Casimir bounds for spins 1 on a centred tetrahedron

All 5 sites have spin s = 1. H = Σ J Sᵢ·Sⱼ over 10 bonds:
J = 3 on 1–2, 1–4, 2–3, 3–4
J = 1 on 1–5, 2–5, 3–5, 4–5
J = −1 on 1–3, 2–4
Bound E₀, the lowest of its 243 energies, by splitting H into solvable pieces.

Bounds are rounded outwards (lower ones down, upper ones up). Gaps come from the printed bounds.

If H is a sum of pieces, E₀ is at least the sum of their lowest eigenvalues. S(A) sums the spins on the sites A, so S(A)² = Σ s(s+1) + 2Σ Sᵢ·Sⱼ. Two such spins of sizes a and b, coupled to c (written a ⊗ b → c), have S(A)·S(B) = [c(c+1) − a(a+1) − b(b+1)]/2. Images are under the 8 symmetries generated by (2 4) and (1 2)(3 4).

Minimizing each bond, E₀ ≥ −4×3×1×(1 + 1) − 2×1×1 − 4×1×(1 + 1) = −34. That would need S₅·S(1,2,3,4) = −4×2 = −8, below its minimum −5.

A star is a site with some of its neighbours. A linear program shares the couplings among stars:
  S₁·S(2,4,5) ≥ −1×(3 + 1) = −4; likewise S₂·S(1,3,5), S₃·S(2,4,5) and S₄·S(1,3,5)
  0.5 S₁·S(2,4) ≥ −0.5×1×(2 + 1) = −1.5; likewise S₂·S(1,3), S₃·S(2,4) and S₄·S(1,3)
  −S₁·S₃ ≥ −1×1 = −1; likewise S₂·S₄
Pairs in several pieces get their full J: 2×1 + 2×0.5 = 3 on 1–2 (and pairs equivalent by symmetry). So E₀ ≥ −4×4 − 4×1.5 − 2×1 = −24. No weights do better: ⟨Sᵢ·Sⱼ⟩ = −1.5 on 1–2, 1–4, 2–3, 3–4; 1 on 1–3, 2–4; −1 on 1–5, 2–5, 3–5, 4–5 obeys all such inequalities at this energy. But it makes S(1…5)² = 10 + 2×(−4×1.5 + 2×1 − 4×1) = −6, below its minimum 0.

Adding cliques:
  0.5 S(1…5)² ≥ 0
  S₁·S(2,4) ≥ −1×(2 + 1) = −3; likewise S₂·S(1,3), S₃·S(2,4) and S₄·S(1,3)
  −2 S₁·S₃ ≥ −2×1×1 = −2; likewise S₂·S₄
Pairs in several pieces get their full J: 3×1 = 3 on 1–2; 1 − 2 = −1 on 1–3 (and pairs equivalent by symmetry). Subtract the squares' s(s+1) terms, 2.5×2 = 5. So E₀ ≥ −4×3 − 2×2 − 5 = −21. Bicliques such as S(1,2)·S(3,4,5) gain nothing.

S(A)², S(B)² and S(A)·S(B) commute, so mixed pieces are solvable too, bonded or not:
  S₅·S(1,2,3,4) + 1.5 S(1,2,3,4)² is least at 1 ⊗ 0 → 1: 0 + 1.5×0 = 0
  −4 S₁·S₃ ≥ −4×1×1 = −4; likewise S₂·S₄
Pairs in several pieces get their full J: 3 − 4 = −1 on 1–3 (and pairs equivalent by symmetry). Subtract the squares' s(s+1) terms, 6×2 = 12. So E₀ ≥ −2×4 − 12 = −20.

Any state's mean energy bounds E₀ from above. A collinear state with 2, 4 down frustrates 1–5, 3–5 and gives −4×3 − 4×1 + 2×1 = −14. In a coupled state Sᵢ acts as gᵢS(A) (projection theorem), with g = 1 at first. Joining A to B adds the energy K times the product S(A)·S(B), where K = Σ J gᵢgⱼ over the bonds between them:
  Align S(1,3) to 2: g = 1/2, inner bonds −1×1 = −1.
  Align S(2,4) to 2: g = 1/2, inner bonds −1×1 = −1.
  S(1,3) with S(2,4), 2 ⊗ 2 → 0: product (0 − 6 − 6)/2 = −6, K = 4×3×(1/2)×(1/2) = 3, energy −18.
So E₀ ≤ −2×1 − 18 = −20, with S = 1 carried by S₅.

method | certified E₀ | relative gap to −20.000
10 bonds | ≥ −34.000 | 70%
+ 55 stars | ≥ −24.000 | 20%
+ 16 cliques | ≥ −21.000 | 5.0%
+ 25 bicliques | ≥ −21.000 | 5.0%
3 pieces as above | ≥ −20.000 | 0
SDP, ⟨O†O⟩ ≥ 0 for O linear in the spins (3 moments, <0.1 s) | ≥ −28.334 | 42%
SDP, O quadratic (16 moments, <0.1 s) | ≥ −20.042 | 0.21%
collinear | ≤ −14.000 | 30%
coupled | ≤ −20.000 | 0

The bounds meet: E₀ = −20 exactly, and the coupled state minimizes every piece of the last split at once.